Free energy of the monomer–dimer model on the square lattice

Each edge of the infinite square lattice is empty (0) or carries a bond (1). A vertex has Boltzmann weight 2 with no bond; 1 with one bond; and is otherwise forbidden. Bound κ = lim Z^(1/N), where Z sums these weights on a rectangle of N vertices, with the outgoing edges free. The free energy per vertex is −kT ln κ.

Bounds are rounded outwards (lower ones down, upper ones up). Gaps and percentages come from the printed numbers.

Let λₙ and μₙ be the growth factors of Z per row on an open strip and on a cylinder, with rows of n vertices. Building Z column by column instead uses a matrix S that is symmetric, because the weights are mirror symmetric. Rayleigh's principle for S, with half of a strip as trial vector, gives κ^(n−m) ≥ λₙ/λₘ for even m < n, and tr Sⁿ gives κⁿ ≤ μₙ for even n (Calkin–Wilf).

Each growth factor is the top eigenvalue of a transfer matrix T, in which a row stands for the n edges that lead to the next. Rows equivalent under spatial symmetry form one class. Entry (i, j) sums the weights of all rows of class j that can follow one of class i. Rows that are forbidden, or that nothing can follow, are left out.

With no vertices a row is one free edge, so λ₀ = 2.
Strip of 1, on 0, 1: T = [4 1; 1 0], so λ₁ = 2 + √5 ≈ 4.2361.
Strip of 2, on 00, 01, 11: T = [10 6 1; 3 1 0; 1 0 0] has the characteristic factor x³ − 11x² − 9x + 1, so λ₂ ≈ 11.758.
Cylinder of 2, joined both ways round, on 00, 01, 11: T = [6 4 1; 2 1 0; 1 0 0] has the characteristic factor x³ − 7x² − 3x + 1, so μ₂ ≈ 7.3878.
Strip of 3, on 000, 001, 010, 011, 101, 111: T = [24 14 9 6 2 1; 7 2 3 1 0 0; 9 6 0 0 1 0; 3 1 0 0 0 0; 2 0 1 0 0 0; 1 0 0 0 0 0] maps (96, 26, 32, 10, 7, 3) to (3033, 830, 1027, 314, 224, 96), so 314/10 ≤ λ₃ ≤ 1027/32. Numerically, λ₃ ≈ 31.674.
Cylinder of 3, on 000, 001, 011, 111: T = [14 15 6 1; 5 4 1 0; 2 1 0 0; 1 0 0 0] has the characteristic factor x⁴ − 18x³ − 33x² + 6x + 1, so μ₃ ≈ 19.663.
Strip of 4, on 0000, 0001, 0010, 0011, 0101, 0110, 0111, 1001, 1011, 1111: T = [58 34 42 14 12 9 6 5 4 1; 17 5 13 2 2 3 1 0 0 0; 21 13 9 3 3 0 0 2 1 0; 7 2 3 1 0 0 0 0 0 0; 6 2 3 0 1 0 0 0 0 0; 9 6 0 0 0 0 0 1 0 0; 3 1 0 0 0 0 0 0 0 0; 5 0 4 0 0 1 0 0 0 0; 2 0 1 0 0 0 0 0 0 0; 1 0 0 0 0 0 0 0 0 0], so λ₄ ≈ 85.553.
Cylinder of 4, on 0000, 0001, 0011, 0101, 0111, 1111: T = [34 48 20 8 8 1; 12 14 4 2 1 0; 5 4 1 0 0 0; 4 4 0 1 0 0; 2 1 0 0 0 0; 1 0 0 0 0 0] maps (160, 52, 19, 16, 7, 3) to (8503, 2763, 1027, 864, 372, 160), so 2763/52 ≤ μ₄ ≤ 1027/19. Numerically, μ₄ ≈ 53.187.

Each eigenvalue lies between a Rayleigh quotient and the largest ratio (Tv)ᵢ/vᵢ of a positive vector (Collatz–Wielandt), and what follows uses those enclosures unrounded, or the exact values. The table takes the best m, and gives the least gap so far in ln κ over the estimated entropy, Δ ≈ 0.578 per vertex.
n | m | κ ≥ | κ ≤ | gap/Δ | time
1 | 0 | 2.1180 | – | – | <0.01 s
2 | 0 | 2.4246 | 2.7181 | 20% | <0.01 s
3 | 2 | 2.6937 | – | 1.6% | <0.01 s
4 | 2 | 2.6974 | 2.7006 | 0.21% | <0.01 s
5 | 4 | 2.70037 | – | 0.015% | <0.01 s
6 | 4 | 2.700401 | 2.700428 | 0.0017% | <0.01 s
7 | 6 | 2.7004261 | – | 0.00012% | <0.01 s
8 | 6 | 2.700426365 | 2.700426588 | 1.4×10⁻⁵% | <0.01 s
9 | 8 | 2.700426569 | – | 1.2×10⁻⁶% | <0.01 s

Parity matters here: λ₂/λ₁ = 2.776 exceeds κ and μ₃^(1/3) = 2.6991 is below κ. In ln κ, the row n = 4 lies 0.19% of Δ below the best lower bound and 0.011% above the best upper one, whereas the naive λ₄^(1/4) = 3.041 lies 21% above the upper.

Altogether 2.700426569 ≤ κ ≤ 2.700426588, so 0.9934097490 ≤ ln κ ≤ 0.9934097561. Averaging each vertex weight independently, like Pauling, gives κ ≈ 4 × 6/16 = 1.5000, whose logarithm lies 102% of Δ below the lower bound.